Two-dimensional H at 2.5 bohr from a hard wall, in an electric field of 0.02, odd in x: a short moment bootstrap, with its complete proof

An electron moves in the xz plane at distance r from a nucleus of charge 1 fixed at the origin. An electric field of 0.02 is parallel to z. A hard wall confines it to z ≥ −2.5. E is the lowest level that is odd in x. In atomic units
  H = −∇²/2 + V, with V = z/50 − 1/r.
A large variational calculation gives E ≈ −0.175880 (computed). The task is to bound E from below without a basis set, by a proof that can be checked by hand.

The configurations are |z| ≤ r with z ≥ −2.5. The lowest state is unique and has no nodes beyond those that its symmetry forces, so it is χ times a function of r and z, where χ = x. As ∇²χ = 0, ∇²(χf) = χΔf, where Δf = ∇²f + 2∇χ·∇f/χ. Then
  |∇r|² = 1, |∇z|² = 1, ∇r·∇z = z/r, Δr = 3/r, Δz = 0.

Let ψ be the lowest state, ⟨X⟩ the mean of X with weight |ψ|², and g = ∇ ln(ψ/χ). For any function f, ⟨f(H − E)⟩ = 0, which after integrating by parts reads
  ⟨f|g|²/2 + f(V − E) − Δf/4⟩ = 0.
For any vector field Y, integrating by parts gives
  ⟨Y·g + div Y/2⟩ = 0,
where div includes the weight |χ|², so that div(h∇v) = ∇h·∇v + hΔv. Here Y and ∇f must stay bounded near the charges, have no jumps, and grow at most like a power, so that no boundary term is left. The bootstrap keeps a few of these identities, forgets that they come from a wave function, and allows any probability distribution of the configuration and of g that satisfies them. The bound is the lowest energy of any allowed distribution. An identity that this distribution already satisfies can't improve it alone. One that it violates may not either, if other distributions tie with it. To prove a bound, add the identities with multipliers, so that f and Y become sums. Completing the square in g gives
  ⟨f(V − E) − Δf/4 + div Y/2 − |Y|²/(2f)⟩ ≤ 0, provided that f ≥ 0.
So if the function in these brackets is nowhere negative with E₀ in place of E, then (E − E₀)⟨f⟩ ≥ 0, and E ≥ E₀. “Proved” means that this was verified rigorously for all configurations by Bernstein subdivision. Proved bounds are rounded outwards. Limits are for ε → 0⁺, and a vanishing probability can still add to a mean that is large there. The distributions are rounded, so they meet even the kept identities only to within about 3% of their terms.

Each round scans a list of 18 simple identities for single additions, taking each f with its matching Y. It also looks for groups, by adding all the identities up to some degree and, if they gain, dropping the least useful in turn. It sets aside additions that gain too little, are numerically doubtful, or would bring more than 6 new identities or 12 in all. Of the rest it keeps the one with the largest estimate of ln(old gap/new gap)/(n + 1), even if another has a better bound. Here n is the number of identities added, and the gap is to the computed E. Any other additions shown are picked afterwards, and only if their bounds are worse and don't nearly tie. The tests on the distributions also come afterwards, and play no part in the choice.

Start with (1) and (2):
  (1) f = 1: ⟨|g|²⟩/2 + ⟨z⟩/50 − ⟨1/r⟩ − E = 0.
  (2) Y = ∇r: ⟨∇r·g⟩ + 3⟨1/r⟩/2 = 0.
With f = 1 and Y = 0.667∇r, E ≥ −0.273 is proved.
The allowed distribution with the lowest energy is about this one (computed), which no wave function has:
  probability 1 at r = 2.5, z = −2.5 (at the wall, along −z), with g = −0.667∇r
  probability 0.044ε at r = ε, z = 0 (at the origin, at 90° to +z), with g = −0.667∇r

Round 1. Some of the candidate identities, tested on this distribution with E = −0.273:
  (3) Y = z∇r: ⟨z∇r·g⟩ + 2⟨z/r⟩ = 0.
    Here the left side is 1.67 − 2.00 ≈ −0.33.
  (4) f = r: ⟨r|g|²⟩/2 − 3⟨1/r⟩/4 − 1 + ⟨rz⟩/50 − E⟨r⟩ = 0.
    Here the left side is 0.56 − 0.33 − 1.00 − 0.13 + 0.68 ≈ −0.22.
  (5) Y = r∇r: ⟨r∇r·g⟩ + 2 = 0.
    Here the left side is −1.67 + 2.00 ≈ 0.33.
  (6) Y = ∇z: ⟨∇z·g⟩ = 0.
    Here the left side is 0.667.
  (7) f = z²: ⟨z²|g|²⟩/2 − 1/2 − ⟨z²/r⟩ + ⟨z³⟩/50 − E⟨z²⟩ = 0.
    Here the left side is 1.39 − 0.50 − 2.50 − 0.31 + 1.71 ≈ −0.21.
  (8) Y = z²∇r: ⟨z²∇r·g⟩ + 5⟨z²/r⟩/2 = 0.
    Here the left side is −4.17 + 6.25 ≈ 2.08.
  (9) f = z: ⟨z|g|²⟩/2 + ⟨z²⟩/50 − ⟨z/r⟩ − E⟨z⟩ = 0.
    Here the left side is −0.56 + 0.13 + 1.00 − 0.68 ≈ −0.11.
Adding identities to those kept so far would give (computed):
  (4) and (5): no gain (meaning under about 1% of what is left to gain)
  (3), (4) and (6): E ≥ −0.235
  (7) and (8): E ≥ −0.256
  (3) and (9): no gain
  (6): no gain
Keep (3), (4) and (6). Leaving one of them out would give, for example (computed):
  (3) and (4) alone: no gain
  (4) and (6) alone: E ≥ −0.248
With none left out, the optimum is near f = 1 + 0.00512r and Y = (0.675 + 0.0245z)∇r + 0.0876∇z.
One more round was tried, but did not end in a better proved bound. The best bound proved along the way, by Bernstein subdivision, is E ≥ −0.237, with f = 1 + 0.005r and Y = (0.68 + 0.024z)∇r + 0.087∇z.

No short proof is found for E₀ = −0.24, so settle for E₀ = −0.25. Try larger and larger scales for the multipliers, rounding them to whole numbers one at a time and optimizing the rest again. The shortest proof found has f = 80 + r and Y = (55 + 2z)∇r + 7∇z. Then
  Δf = 3/r
  div Y = 165/r + 8z/r
  |Y|² = (55 + 2z)² + 49 + 14z(55 + 2z)/r
  U = f(V − E₀) − Δf/4 + div Y/2 = 1.75/r + 19 + 4z/r + 0.25r + 1.6z + 0.02rz
No term of f is negative, so it remains to show that 2fU ≥ |Y|². Multiply by D = 50r, which is positive:
  2DU = 175 + 1900r + 400z + 25r² + 160rz + 2r²z
  D|Y|² = 153700r + 38500z + 11000rz + 1400z² + 200rz²
  N = D(2fU − |Y|²) = 14000 − 1525r − 6500z + 3900r² + 2200rz − 1400z² + 25r³ + 320r²z − 200rz² + 2r³z
N/(Df²) is lowest near r = 1.7, z = 1.7, so try simple squares, including some that are small there, along with factors that can't be negative in any configuration, and choose among them by linear programming:
  N = 3000(2 − r)² + (400 + 16r² + r³)(5 + 2z) + 4(365 + 36r)(5 + 2z)(r − z) + 3175r + 100r² + 1520z² + 20r³ + 88rz²
In the final forms, every term is a product of squares and of factors that are nonnegative in the allowed ranges, so N ≥ 0 everywhere, and E ≥ −0.25.